Lehmann's and Ritz's bounds from two functions for a linear rotor in an axial field

A linear rotor has H = L² + V with V = −cos θ, in units of its rotational constant. E₀ < E₁ < … are its levels among functions of θ alone. Enclose E₀ and E₁ with 2 × 2 matrices.

Bounds, including those on roots, are rounded outwards (lower ones down, upper ones up). Percentage gaps come from the rounded numbers as printed.

Here ∇²ψ = ψ″ + ψ′ cot θ, with weight sin θ. With c = cos θ ∈ [−1, 1], V = −c.

Without V, level n is n(n + 1). Since
  V + 1 = 1 − c ≥ 0
min–max gives E₂ ≥ 6 − 1 = 5.

Put K = H − 5, and take χ₁ = 1 and χ₂ = c. Then Kχ₁ = −c − 5 and Kχ₂ = −c² − 3c. Averaging over the normalized measure, ⟨cⁿ⁺²⟩/⟨cⁿ⟩ = (n + 1)/(n + 3) and odd moments vanish, so ⟨c²⟩ = 1/3 and ⟨c⁴⟩ = 1/5. Then
  A₁₁ = (χ₁, Kχ₁) = ⟨−c − 5⟩ = −5
  A₁₂ = (χ₁, Kχ₂) = ⟨−c² − 3c⟩ = −1/3
  A₂₂ = (χ₂, Kχ₂) = ⟨−c³ − 3c²⟩ = −1
  B₁₁ = (Kχ₁, Kχ₁) = ⟨c² + 10c + 25⟩ = 1/3 + 25 = 76/3
  B₁₂ = (Kχ₁, Kχ₂) = ⟨c³ + 8c² + 15c⟩ = 8/3
  B₂₂ = (Kχ₂, Kχ₂) = ⟨c⁴ + 6c³ + 9c²⟩ = 1/5 + 3 = 16/5
and the overlaps are S = [[1, 0], [0, 1/3]]. A is negative definite, with determinant 44/9.

Write E = 5 − s. Ritz's det(A + sS) = 0 is 3s² − 24s + 44 = 0, with roots of at least 5.1547 and 2.8452. Lehmann's det(B + sA) = 0 is 55s² − 445s + 832 = 0, with roots of at most 5.1584 and 2.9327. The latter is Ritz's method for 1/K on the vectors Kχ, and gives lower bounds on E₀ and E₁, since K has no third negative level.

So −0.1584 ≤ E₀ ≤ −0.1547 and 2.0673 ≤ E₁ ≤ 2.1548, gaps of 0.16% and 3.9% of the numerical spacing. The uncertified numerical values are −0.15766 and 2.09076.